How low can the lattice energy of rigid-ion MnBe₂N₂ be, over all crystal structures?

Ions are modelled as classical hard spheres with central point charges: Mn²⁺ of radius 0.85 Å, Be²⁺ of radius 0.35 Å and N³⁻ of radius 1.45 Å. Two ions that don't overlap have the energy Z_i Z_j/r, with r in Å, so the unit is e²/(4πε₀ Å), about 14.4 eV. The radii only define a model, which needn't reproduce a real compound. Bound E₀, the infimum of the Ewald energy per formula unit over all periodic arrangements with the composition MnBe₂N₂, at any density and with any cell.

Bounds are rounded outwards (lower ones down, upper ones up), and the separate crystals' energies up. Gaps come from the printed bounds, as does the final percentage saved, which is rounded up.

Onsager spreads each charge over its ion's surface. By Newton's theorem no pair energy changes, and the total with the self-energies Z²/(2R) is a nonnegative field energy. So E₀ ≥ −(4/0.85 + 8/0.35 + 18/1.45)/2 ≈ −(4.7059 + 22.8571 + 12.4138)/2 ≥ −19.99. Shells of like sign may overlap, since that only lowers their repulsion. So the cations' shells can grow by δ if the anions' shrink by δ. The best δ solves 4/(0.85 + δ)² + 8/(0.35 + δ)² = 18/(1.45 − δ)², and δ = 0.41 gives E₀ ≥ −(4/1.26 + 8/0.76 + 18/1.04)/2 ≈ −(3.1746 + 10.5263 + 17.3077)/2 ≥ −15.51.

The contact distances are Mn–Mn 1.7, Mn–Be 1.2, Mn–N 2.3, Be–Be 0.7, Be–N 1.8, N–N 2.9, and the radius ratios are 0.59 and 0.24. Each structure type (or its antitype) below has its free parameters tuned within a range and is shrunk until ions touch. Only the nearest shells are listed.
type | N around Mn | N around Be | touching, to 0.5% | volume (Å³) | E, at most
La₂O₂S (c/a = 1.81) | 6 at 2.30, 6 at 3.76 | 4 at 1.80–1.81, 9 at 3.48 | Mn–N, Be–N, N–N | 41.5 | −13.112
The first is P-3m1 with a = 2.978 and c/a = 1.813, N at (1/3, 2/3, 0.283), Be at (1/3, 2/3, 0.618), Mn at (0, 0, 0). Separate crystals, (1/3) Mn₃N₂ (corundum type, −10.881 each) + (2/3) Be₃N₂ (La₂O₃ type, −13.473 each), give −12.609.
The La₂O₂S type lies 2.398 above the better smearing bound. No shells overlap in it, so all of that is field energy.

More generally, replace each pair energy by a smooth h_ij(r) that is no larger beyond contact. If the matrix of Fourier transforms ĥ_ij(k) is positive semidefinite, the sum of h over all pairs and self-pairs is a sum of squares over k, so E₀ ≥ −[h_MnMn(0) + 2h_BeBe(0) + 2h_NN(0)]/2. A semidefinite program takes h_ij as a Gaussian-smoothed pair energy plus a polynomial in r² times a Gaussian, and interval arithmetic verifies it. Its dual is the relaxed optimum, a set of neighbour shells (uncertified, and counted only above 0.02 neighbours) that no crystal need have. Gaps are relative to the best lattice energy found.
method | N touching Mn | N touching Be | h_MnMn(0), h_BeBe(0), h_NN(0) | lower bound | gap | seconds (per Gaussian width)
ionic radii | – | – | 4.706, 11.429, 6.207 | −19.99 | 52% | –
shifted radii | – | – | 3.175, 5.263, 8.654 | −15.51 | 18% | –
degree 3 | 5.96 | 5.53 | 2.7993, 4.0733, 8.4834 | −13.957 | 6.4% | 0.7
degree 7 | 4.37 | 5.24 | 2.625, 3.935, 8.319 | −13.567 | 3.5% | 1.5
degree 15 | 4.12 | 5.26 | 2.601, 3.906, 8.336 | −13.543 | 3.3% | 3.8
degree 23 | 4.12 | 5.26 | 2.601, 3.907, 8.334 | −13.542 | 3.3% | 7.1
So −13.542 ≤ E₀ ≤ −13.112.

nearest shells | relaxed optimum | La₂O₂S type
Mn around Mn | 1.07 at 3.29, 8.11 at 4.36 | 6 at 2.98, 6 at 5.16
Be around Mn | 6.59 at 2.76, 0.74 at 3.78 | 6 at 2.68, 6 at 3.75
N around Mn | 4.12 at 2.30, 5.51 at 3.81 | 6 at 2.30, 6 at 3.76
Be around Be | 8.37 at 2.25, 7.3 at 3.15 | 3 at 2.14, 6 at 2.98
N around Be | 5.26 at 1.80, 9.47 at 3.21 | 4 at 1.80–1.81, 9 at 3.48
N around N | 12.9 at 2.90, 17.7 at 4.66 | 3 at 2.91, 6 at 2.98
Without the hard cores between like charges, the bound falls to −13.877, and the optimum has N–N pairs at 2.66.

So forming MnBe₂N₂ from the separate crystals above can save at most 7.4% of their lattice energy.